Proving Temple's hypothesis for ¹A₁, ³A₁ and ³B₂ in LiH₂³⁺ (equilateral triangle, R = 2.5 bohr)

Two electrons move in the continuum around fixed nuclei: Li, H(1) and H(2) form an equilateral triangle of side R, where R = 2.5. In atomic units Ĥ = h₁ + h₂ + 1/r₁₂, with h = −∇²/2 − 3/r_Li − 1/r_H(1) − 1/r_H(2). Energies omit the nuclear repulsion, 1/2.5 + 2·3/2.5 = 2.8. The point group is C2v, with Li at (0, 0, 0.87), H(1) at (0, 1.25, −1.30) and H(2) at (0, −1.25, −1.30). In each of the sectors ¹A₁ (totally symmetric), ³A₁ and ³B₂ (transforming like y), the levels are E₀ ≤ E₁ ≤ …, with each multiplet counted once. How much repulsion must a bound on E₁ keep for Temple's inequality to bound E₀?

Bounds are rounded outwards (lower ones and ρ down, upper ones up). Gaps and widths come from the printed numbers, and the gaps are rounded up.

For a normalized ψ of K symmetrized correlated Gaussians, λ = ⟨Ĥ⟩ is an upper bound and r = (Ĥ − λ)ψ is the residual. If λ < ρ ≤ E₁, then (Ĥ − E₀)(Ĥ − ρ) ≥ 0, which gives Temple's E₀ ≥ λ − ‖r‖²/(ρ − λ). Even with half its kinetic energy, h is certified to stay above −10.9. So with T the electrons' kinetic energy and any s > 0, Ĥ + c ≥ (T + s)/2 for c = 21.8 + s/2. Dividing the product by Ĥ + c discounts the residual's short wavelengths, and gives the weighted bound E₀ ≥ λ − μ(ρ + c)/(ρ − λ) for a certified μ ≥ 2⟨r|(T + s)⁻¹|r⟩. Both norms are rounded up far enough to cover the rounding of λ.

The states of h below −0.755 are counted by the eigenvalues above 1 of its Birman–Schwinger kernel. Expanding that in 1950 Sturmians, with a bound on the rest, shows that eigenvalue number 22 is at most 0.98, so there are only 21: 10×a₁ + 5×b₂ + 4×b₁ + 2×a₂. Gaussian orbitals |i⟩ approximate those, and 6×a₁ + 2×b₁ + a₂ + 3×b₂ more, marked °, allow for correlation. Bounds on their residuals prove h ≥ Σ eᵢ|i⟩⟨i| − 0.755(1 − P), where P projects on all 33. These are the main ones used below, with their radius about the centre of charge, their mean inverse distance from each kind of centre (which shows where they sit) and their e:

orbital | √⟨r²⟩ | ⟨1/r_Li⟩ | ⟨1/r_H(1)⟩ | e
1a₁ | 1.03 | 3.00 | 0.40 | −5.308
2a₁ | 1.63 | 0.64 | 0.73 | −2.364
1b₂ | 1.85 | 0.64 | 0.61 | −2.034
3a₁ | 2.4 | 0.79 | 0.31 | −1.718
2b₂ | 2.2 | 0.59 | 0.64 | −1.574
4a₁ | 2.2 | 0.64 | 0.59 | −1.527
5a₁ | 2.8 | 0.42 | 0.43 | −1.195
6a₁ | 3.2 | 0.38 | 0.36 | −1.126
3b₂ | 3.7 | 0.37 | 0.31 | −1.027
7a₁ | 4.3 | 0.37 | 0.25 | −0.902
4b₂ | 3.4 | 0.36 | 0.36 | −0.855
5b₂ | 4.5 | 0.29 | 0.31 | −0.805
12a₁° | 2.7 | 0.59 | 0.55 | −0.522
14a₁° | 2.5 | 1.35 | 0.41 | −0.147
7b₂° | 2.4 | 0.68 | 1.01 | −0.143
8b₂° | 2.6 | 1.10 | 0.59 | −0.086
16a₁° | 1.5 | 3.49 | 0.46 | 1.858

Without repulsion a configuration has its bare energy, the sum of its e. A state with an electron outside P is only known to lie above −5.308 − 0.755 = −6.063, a ceiling on every bound from these orbitals. Bazley's projection restores part of the repulsion: by Cauchy–Schwarz, 1/r₁₂ is at least the operator that is (Q r₁₂ Q)⁻¹ on a set Q of configurations and 0 elsewhere, so that replacement lowers every level. A bound is set either by an eigenvalue of the matrix inside Q or by something left outside. Q starts from the lowest two configurations. Each later step adds the lowest one outside if that holds the bound down, and otherwise the one that gains most at that step. The first few give a certificate: with their bare energies D on a diagonal and a rounded matrix M ≥ Q r₁₂ Q, completing squares in D + M⁻¹ − x leaves as many negative ones as there are eigenvalues below x. That is done with the exact M⁻¹ and shown rounded, without terms under 0.0005, and rounding M and x can leave it a little below the table's row for the same configurations. The conclusions use each table's last row, and not these short certificates. Each table also shows how far below λ the two bounds on E₀ fall with that ρ, rounded up.

¹A₁ has 16·17/2 (a₁⊗a₁) + 8·9/2 (b₂⊗b₂) + 6·7/2 (b₁⊗b₁) + 3·4/2 (a₂⊗a₂) = 199 configurations. With K = 128 (20 s), λ = −8.8883867, ‖r‖² = 0.376, s = 5, c = 24.3 and μ = 1.20×10⁻⁶.

added to Q | its bare energy | ρ set by | ρ | ρ − λ | Temple gap | weighted gap
nothing |  | 1a₁ 2a₁ | −7.672 | 1.2163867 | 0.310 | 0.0000165
(1a₁)² | −5.308 − 5.308 = −10.616 | 1a₁ 2a₁ | −7.672 | 1.2163867 | 0.310 | 0.0000165
1a₁ 2a₁ | −5.308 − 2.364 = −7.672 | Q's matrix | −7.175 | 1.7133867 | 0.220 | 0.0000120
1a₁ 4a₁ | −5.308 − 1.527 = −6.835 | Q's matrix | −7.156 | 1.7323867 | 0.218 | 0.0000119
1a₁ 16a₁° | −5.308 + 1.858 = −3.450 | Q's matrix | −7.153 | 1.7353867 | 0.217 | 0.0000119
1a₁ 6a₁ | −5.308 − 1.126 = −6.434 | Q's matrix | −7.150 | 1.7383867 | 0.217 | 0.0000119
1a₁ 12a₁° | −5.308 − 0.522 = −5.830 | Q's matrix | −7.147 | 1.7413867 | 0.216 | 0.0000119
all 199 |  | Q's matrix | −7.122 | 1.7663867 | 0.213 | 0.0000117

Dropping the repulsion already gives ρ > λ. For the first three, with x = −7.157:

rows of M | rows of M⁻¹, to four decimals | diagonal of D + M⁻¹ − x
0.731  −0.131  −0.102 | 1.4009  0.1154  0.0876 | −2.0581
−0.131  2.049  −0.604 | 0.1154  0.5362  0.1383 | 0.0212
−0.102  −0.604  2.427 | 0.0876  0.1383  0.4501 | 0.7721

The quadratic form is about −2.058(v₁ − 0.056v₂ − 0.043v₃)² + 0.776(v₃ + 0.185v₂)² + 0.0012v₂². Outside Q nothing is below 1a₁ 3a₁ at −7.026, so E₁ ≥ −7.157, against the table's −7.156.

³A₁ has 16·15/2 (a₁⊗a₁) + 8·7/2 (b₂⊗b₂) + 6·5/2 (b₁⊗b₁) + 3·2/2 (a₂⊗a₂) = 166 configurations. With K = 256 (71 s), λ = −7.1462328, ‖r‖² = 0.311, s = 5, c = 24.3 and μ = 2.35×10⁻⁶.

added to Q | its bare energy | ρ set by | ρ | ρ − λ | Temple gap | weighted gap
nothing |  | 1a₁ 3a₁ | −7.026 | 0.1202328 | 2.59 | 0.0003377
1a₁ 2a₁ | −5.308 − 2.364 = −7.672 | 1a₁ 3a₁ | −7.026 | 0.1202328 | 2.59 | 0.0003377
1a₁ 3a₁ | −5.308 − 1.718 = −7.026 | 1a₁ 4a₁ | −6.835 | 0.3112328 | 1.00 | 0.0001319
1a₁ 4a₁ | −5.308 − 1.527 = −6.835 | 1a₁ 5a₁ | −6.503 | 0.6432328 | 0.484 | 0.0000651
1a₁ 5a₁ | −5.308 − 1.195 = −6.503 | Q's matrix | −6.490 | 0.6562328 | 0.474 | 0.0000638
1a₁ 14a₁° | −5.308 − 0.147 = −5.455 | Q's matrix | −6.482 | 0.6642328 | 0.469 | 0.0000631
1a₁ 7a₁ | −5.308 − 0.902 = −6.210 | Q's matrix | −6.473 | 0.6732328 | 0.462 | 0.0000623
all 166 |  | Q's matrix | −6.451 | 0.6952328 | 0.448 | 0.0000604

Dropping the repulsion already gives ρ > λ. For the first three, with x = −6.49:

rows of M | rows of M⁻¹, to four decimals | diagonal of D + M⁻¹ − x
2.097  −0.134  −0.558 | 0.5104  0.0405  0.1162 | −0.6716
−0.134  1.856  −0.059 | 0.0405  0.5424  0.0221 | 0.0064
−0.558  −0.059  2.471 | 0.1162  0.0221  0.4315 | 0.0865

The quadratic form is about −0.672(v₁ − 0.060v₂ − 0.173v₃)² + 0.107(v₃ + 0.273v₂)² + 0.0009v₂². Outside Q nothing is below 1a₁ 5a₁ at −6.503, so E₁ ≥ −6.503.

³B₂ has 16·8 (a₁⊗b₂) + 6·3 (b₁⊗a₂) = 146 configurations. With K = 256 (71 s), λ = −6.810967, ‖r‖² = 0.267, s = 5, c = 24.3 and μ = 2.88×10⁻⁶.

added to Q | its bare energy | ρ set by | ρ | ρ − λ | Temple gap | weighted gap
nothing |  | 1a₁ 2b₂ | −6.882 | −0.071033 | no bound | no bound
1a₁ 1b₂ | −5.308 − 2.034 = −7.342 | Q's matrix | −6.850 | −0.039033 | no bound | no bound
1a₁ 2b₂ | −5.308 − 1.574 = −6.882 | Q's matrix | −6.395 | 0.415967 | 0.642 | 0.000124
1a₁ 5b₂ | −5.308 − 0.805 = −6.113 | Q's matrix | −6.386 | 0.424967 | 0.629 | 0.000122
1a₁ 8b₂° | −5.308 − 0.086 = −5.394 | Q's matrix | −6.374 | 0.436967 | 0.612 | 0.000119
1a₁ 7b₂° | −5.308 − 0.143 = −5.451 | Q's matrix | −6.372 | 0.438967 | 0.609 | 0.000118
1a₁ 4b₂ | −5.308 − 0.855 = −6.163 | Q's matrix | −6.369 | 0.441967 | 0.605 | 0.000117
all 146 |  | Q's matrix | −6.352 | 0.458967 | 0.582 | 0.000113

In this order it takes two configurations to lift ρ above λ. For the first three, with x = −6.39:

rows of M | rows of M⁻¹, to four decimals | diagonal of D + M⁻¹ − x
2.04  −0.52  −0.02 | 0.5209  0.1197  0.0168 | −0.4311
−0.52  2.34  −0.55 | 0.1197  0.4673  0.0570 | −0.0247
−0.02  −0.55  4.55 | 0.0168  0.0570  0.2267 | 0.5037

The quadratic form is about 0.504(v₃ + 0.033v₁ + 0.113v₂)² − 0.432(v₁ − 0.273v₂)² + 0.0010v₂². Outside Q nothing is below 1a₁ 3b₂ at −6.335, so E₁ ≥ −6.39, against the table's −6.386.

Below, E₀ is enclosed by λ and the smallest gap. Separate Ritz calculations bound E₁ from above. The width of E₀'s enclosure is given relative to the ionization energy (the ion's ground energy, from a separate trial function, less this level's upper bound: −5.302 + 8.888 = 3.586 for ¹A₁, −5.302 + 7.146 = 1.844 for ³A₁, −5.302 + 6.810 = 1.508 for ³B₂).

sector | leading configurations of E₀ → E₁ (uncertified) | E₀ | width | E₁ | E₁ − E₀
¹A₁ | (1a₁)² (96%) → 1a₁ 2a₁ (92%) | [−8.8883984, −8.8883867] | 0.00033% | [−7.122, −7.101] | [1.766, 1.788]
³A₁ | 1a₁ 2a₁ (96%) → 1a₁ 3a₁ (84%) | [−7.1462932, −7.1462328] | 0.0033% | [−6.451, −6.434] | [0.695, 0.713]
³B₂ | 1a₁ 1b₂ (89%) → 1a₁ 2b₂ (85%) | [−6.811080, −6.810967] | 0.0075% | [−6.352, −6.328] | [0.458, 0.484]

The second Ritz value of ψ's Gaussians, −7.079 in ¹A₁, is above E₁ and would be a false ρ. The lowest triplet is ³A₁, as the same methods give ³B₂ ≥ −6.811080, ³B₁ ≥ −6.572 and ³A₂ ≥ −6.083.